Is there a gap in a qubit chain with the moves 0001 ↔ 0010 and 0100 ↔ 1000?

Each site of an infinite chain has the states |0⟩, |1⟩, and H = Σhᵢ, where hᵢ acts on 4 consecutive sites as 2P₁ + 2P₂ + (1/2)P₃, with orthogonal projectors on
P₁: |0001⟩ − 3|0010⟩
P₂: 3|0100⟩ + 2|1000⟩
P₃: |0011⟩
Bound Δ, the infimum of the positive spectrum over all finite defects and domain walls between zero-energy states.

All bounds are rounded outwards (lower ones down, upper ones up). The percentage width comes from the printed bounds, as does the percentage after “at least”, which is rounded down.

The moves conserve the count N(1). Up to period 3, the repeating patterns on which no term acts are 0, 1, 01 and 011.

Upper bounds. H maps a finite defect in such patterns only to other shapes and positions of it, and any positive level among these is at least Δ (z is the Bloch phase per step, tried at ±1). A search of hundreds of defects for low levels gave these examples:
- …000 1 000… only hops, in steps of 1. On it 65H = 260 + 21z + 21z⁻¹. At z = −1 this is 218/65.
- …111 00011100 111…, …111 00101100 111… and …111 010011100 111… form a closed class, which stays in place. On it 130H = [[236,−78,120], [−78,299,0], [120,0,310]]. Here the lowest level is at most 0.9530, a root of 130x³ − 845x² + 1661x − 928.
- …111 000 111…, …111 0100 111… and …111 0010 111… form a closed class, which stays in place. On it 130H = [[171,120,−78], [120,245,0], [−78,0,234]]. Here the lowest level is at most 0.4530, a root of 260x³ − 1300x² + 1827x − 585.
- …111 000… reaches more than 1000 shapes. Keeping 3, 10, 40, 200, 1000 of them, always adding the narrowest neighbour (widths up to 3, 6, 8, 10, 12), and minimizing ⟨H²⟩/⟨H⟩, which ignores zero modes, gives Δ ≤ 0.119, 0.103439, 0.103436, 0.103436, 0.103436.

On 5 sites, h₁+h₂ splits the strings on which it acts into connected classes:
00001 00010 00100 01000 10000: [[13,−39,0,0,0], [−39,130,−39,0,0], [0,−39,207,60,0], [0,0,60,130,60], [0,0,0,60,40]]/65, characteristic polynomial x(4225x⁴ − 33800x³ + 85749x² − 72596x + 6292), eigenvalues 0, 0.0975, 1.71, 2.29, 3.90
00011 00101: [[7,−6], [−6,18]]/10, characteristic polynomial 10x² − 25x + 9, eigenvalues (25 − √265)/20, (25 + √265)/20
00110 (and 2 more with this spectrum): 1/2
01001 10001 10010: [[90,60,0], [60,53,−39], [0,−39,117]]/65, characteristic polynomial x(65x² − 260x + 252), eigenvalues 0, 1.65, 2.35
10100 11000: [[18,12], [12,8]]/13, eigenvalues 0, 2

On 7 sites, h₁+h₂+h₃+h₄ has these lowest classes:
0000001 0000010 0000100 0001000 0010000 0100000 1000000: [[13,−39,0,0,0,0,0], [−39,130,−39,0,0,0,0], [0,−39,220,21,0,0,0], [0,0,21,260,21,0,0], [0,0,0,21,247,60,0], [0,0,0,0,60,130,60], [0,0,0,0,0,60,40]]/65, eigenvalues 0.00888, 0.103, 1.95, 2.07, …
the 18 strings connected to 0000011: eigenvalues 0.0959, 0.104, 0.123, 0.448, …
the 15 strings connected to 0000111: eigenvalues 0.0644, 0.111, 0.438, 0.531, …
0001100 0010100 0011000: [[91,−78,0], [−78,414,120], [0,120,145]]/130, characteristic polynomial 260x³ − 1300x² + 1391x − 387, eigenvalues 0.452, 0.905, 3.64
0001101 0010101 (and 2 more with this spectrum): [[7,−6], [−6,18]]/10, characteristic polynomial 10x² − 25x + 9, eigenvalues (25 − √265)/20, (25 + √265)/20
0011001 (and 14 more with this spectrum): 1/2
0100110 1000110 1001010 (and 2 more with this spectrum): [[245,120,0], [120,171,−78], [0,−78,234]]/130, characteristic polynomial 260x³ − 1300x² + 1827x − 585, eigenvalues 0.453, 1.82, 2.72

Lower bounds. Let εₘ be the least nonzero level of m consecutive terms with open ends. Terms more than 3 apart commute, so their products are ≥ 0, and ‖h‖ ≤ 2. Squaring the block and adding its translates, as Knabe did, then gives Δ ≥ (mεₘ − 3² × 2)/(m − 3), which no length below makes positive. More flexibly, a semidefinite program makes Σᵢⱼhᵢhⱼ/(m − |i − j|) − γΣhᵢ/m + Y⊗1 − 1⊗Y ≥ 0 on the block, where Y acts on the excited states of m − 1 terms, within each class of strings that they connect. Over all translates Y cancels and only distant products are missing, so H² ≥ γH and Δ ≥ γ.
m | largest matrix | εₘ ≥ | in the class of | unknowns in Y | γ | seconds
4 | 18 | 0.00888 | 0000001 | 100 | 0.00951 | 0.1
5 | 40 | 0.00888 | 00000001 | 376 | 0.103435 | 0.3
6 | 80 | 0.00888 | 000000001 | – | not run | 0.03
7 | 177 | 0.00888 | 0000000001 | – | not run | 0.06
8 | 333 | 0.00888 | 00000000001 | – | not run | 0.2

What mattered at m = 5. Each version of that inequality is limited by a worst block state (uncertified), whose products at distance 0, 1, … add up to about the best γ, in units of its energy. With Y = 0 it has 6, 7, 14, 43, 30% of its energy on successive terms, whereas Y forces equal shares.
version | % of its energy in the leading parts of h | products by distance | γ
Y = 0 | P₂: 80, P₁: 20, the rest: <1 | 1.999, −1.846, 0.713, −2.053, 0.001 | none
no products beyond distance 3 | P₂: 85, P₁: 15, the rest: <1 | 1.9931, −1.6961, 0.3707, −0.6488 | 0.0188
full | P₂: 73, P₁: 27 | 2.000, −2.047, 0.142, 0.008, ≈0 | 0.103435

So 0.103435 ≤ Δ ≤ 0.103436, a width of under 0.001% of the upper bound. The level ε₈ ≤ 0.00889, with ≈0, ≈0, ≈0, ≈0, <1, 10, 45, 45% of its energy on successive terms, lies at least 91% below Δ: the ends put it inside the bulk gap.